Building a superpotential for the Lennard-Jones (8,6) potential, one function at a time

In the continuum in three dimensions, H = −∇² + V(r) (ħ = 1, mass ½), with V(r) = 150(3/r⁸ − 4/r⁶). Bound the lowest level E with ℓ = 0 and with ℓ = 1 by factorizing H. Errors are relative to the binding energy.

Bounds are rounded outwards (lower ones down, upper ones up). Errors come from the printed numbers, unless stated otherwise.

For ℓ = 0 and any φ(r), let A = d/dr − 1/r + φ. On reduced radial functions H = A†A + L, where L = V + φ′ + 2φ/r − φ², so E ≥ inf L (Barta), as A†A ≥ 0. If the solution of Au = 0 has a finite norm and energy, it gives the upper bound ⟨L⟩. Maximizing inf L is a convex problem. Of 30 candidate terms, each step adds the one that does best and can be rounded and proved in interval arithmetic, with near ties going to the shorter formula. A few of the others, picked by rank, are compared with it, using unrounded and uncertified optima. The tables give each step's bounds, L at a few radii, and the time to round and prove the lower bound. Errors are measured from the middle of the node count's interval.

1. Alone, r e^(−4r²) leaves an error of 49%. Using e^(−5r) instead would make it 1.1 times as large, and using r/√(25 + r²) instead would make it 1.1 times as large. With φ = −141r e^(−4r²), L = 450/r⁸ − 600/r⁶ − 423e^(−4r²) + 1128r²e^(−4r²) − 19881r²e^(−8r²) ≥ −143.9, tightest at r ≈ 1.0.
2. Adding r/(4 + r²) removes 96% of the error. That gain would be 99.9% as large with r e^(−0.5r), 98% with e^(−0.2r) and 90% with 1/r⁴. With φ = −432r e^(−4r²) + 30.8r/(4 + r²), L = 450/r⁸ − 600/r⁶ + 92.4/(4 + r²) − 1010.24r²/(4 + r²)² − 1296e^(−4r²) + 3456r²e^(−4r²) + 26611.2r²e^(−4r²)/(4 + r²) − 186624r²e^(−8r²) ≥ −98.8, tightest at r ≈ 0.93 and 1.1.
3. Adding 1/r⁴ removes 39% of the error. That gain would be 82% as large with e^(−5r), 55% with 1/r and 36% with r e^(−0.04r²). With φ = −270r e^(−4r²) + 40r/(4 + r²) − 4.67/r⁴, L = 428.1911/r⁸ − 600/r⁶ + 9.34/r⁵ + 373.6/(r³(4 + r²)) + 120/(4 + r²) − 1680r²/(4 + r²)² − 2521.8e^(−4r²)/r³ − 810e^(−4r²) + 2160r²e^(−4r²) + 21600r²e^(−4r²)/(4 + r²) − 72900r²e^(−8r²) ≥ −98, tightest at r ≈ 0.97 and 1.2.
4. Adding e^(−2r) removes 98% of the error. That gain would be 98% as large with 1/r². With φ = 22r e^(−4r²) + 37.52r/(4 + r²) − 19.513/r⁴ + 72.376e^(−2r), φ′ = 22(1 − 8r²)e^(−4r²) − 37.52(2 + r)(r − 2)/(4 + r²)² + 78.052/r⁵ − 144.752e^(−2r) and L ≥ −96.763, tightest at r ≈ 0.97 and 1.2.
5. Adding e^(−0.5r) removes 94% of the error. That gain would be 99.7% as large with r/(0.25 + r²). With φ = 10r e^(−4r²) + 49.4r/(4 + r²) − 19.4/r⁴ + 90.257e^(−2r) − 7.72849e^(−0.5r), φ′ = (10 − 80r²)e^(−4r²) − 49.4(2 + r)(r − 2)/(4 + r²)² + 77.6/r⁵ − 180.514e^(−2r) + 3.864245e^(−0.5r) and L ≥ −96.7343, tightest at r ≈ 0.90, 1.1 and 1.3.

A validated node count gives −96.7324876 < E < −96.7324875.
step | lower | error | upper | error | L(0.8) | L(0.97) | L(1) | L(1.1) | L(1.2) | time
1 | −143.9 | 49% | u ∉ L² | – | 340.5 | −141.4 | −143.8 | −122.8 | −92.8 | 30 ms
2 | −98.8 | 2.1% | ∞ | – | 24.0 | −98.0 | −97.5 | −98.5 | −97.3 | 60 ms
3 | −98 | 1.3% | −96.58 | 0.16% | 40.1 | −97.9 | −97.7 | −97.7 | −97.9 | 80 ms
4 | −96.763 | 0.032% | −96.73229 | 0.00020% | −96.680 | −96.762 | −96.758 | −96.752 | −96.757 | 0.2 s
5 | −96.7343 | 0.0019% | −96.73248702 | 5.5×10⁻⁷% | −96.401 | −96.7324 | −96.7333 | −96.7338 | −96.7337 | 0.2 s

Refitting without one term multiplies the final unrounded error by 17 (r e^(−4r²)), 88 (r/(4 + r²)), 910 (1/r⁴), 110 (e^(−2r)) and 18 (e^(−0.5r)). At step 5 the dual optimum (uncertified), the lowest-energy distribution that these terms can't rule out, puts probabilities 0.1242, 0.6544 and 0.2214 at r ≈ 0.8998, 1.055 and 1.269. Its ⟨r⟩ ≈ 1.08 and ⟨V⟩ ≈ −120 compare with the true 1.08 and −120.

For ℓ = 1, L = V + φ′ + 4φ/r − φ².

1. Alone, r/(25 + r²) leaves an error of 52%. Using r/√(25 + r²) instead would make it about the same, and using r e^(−0.04r²) instead would make it about the same. With φ = 63r/(25 + r²), L = 450/r⁸ − 600/r⁶ + 315/(25 + r²) − 4095r²/(25 + r²)² ≥ −144, tightest at r ≈ 1.0.
2. Adding r e^(−4r²) removes 60% of the error. That gain would be 69% as large with e^(−5r). With φ = 111r/(25 + r²) − 279r e^(−4r²), L = 450/r⁸ − 600/r⁶ + 555/(25 + r²) − 12543r²/(25 + r²)² − 1395e^(−4r²) + 2232r²e^(−4r²) + 61938r²e^(−4r²)/(25 + r²) − 77841r²e^(−8r²) ≥ −114.7, tightest at r ≈ 0.99 and 5.2.
3. Adding r e^(−0.25r²) removes 92% of the error. That gain would be 99.8% as large with r/(4 + r²). With φ = 101r/(25 + r²) − 411r e^(−4r²) + 3.75r e^(−0.25r²), φ′ = −101(5 + r)(r − 5)/(25 + r²)² + 411(8r² − 1)e^(−4r²) + 1.875(2 − r²)e^(−0.25r²) and L ≥ −96.6, tightest at r ≈ 0.94 and 1.1.

A validated node count gives −94.98 < E < −94.97.
step | lower | error | upper | error | L(0.8) | L(0.97) | L(1) | L(1.1) | L(1.2) | time
1 | −144 | 52% | ∞ | – | 401.7 | −139.7 | −143.9 | −124.0 | −92.8 | 30 ms
2 | −114.7 | 21% | ∞ | – | 227.2 | −113.2 | −114.4 | −102.6 | −85.9 | 50 ms
3 | −96.6 | 1.7% | ∞ | – | 43.2 | −96.2 | −95.7 | −96.2 | −96.0 | 0.1 s

At step 3 the dual optimum (uncertified), the lowest-energy distribution that these terms can't rule out, puts probabilities 0.305, 0.693 and 0.002 at r ≈ 0.939, 1.14 and 5.01. Its ⟨r⟩ ≈ 1.09 and ⟨V⟩ ≈ −120 compare with the true 1.08 and −120.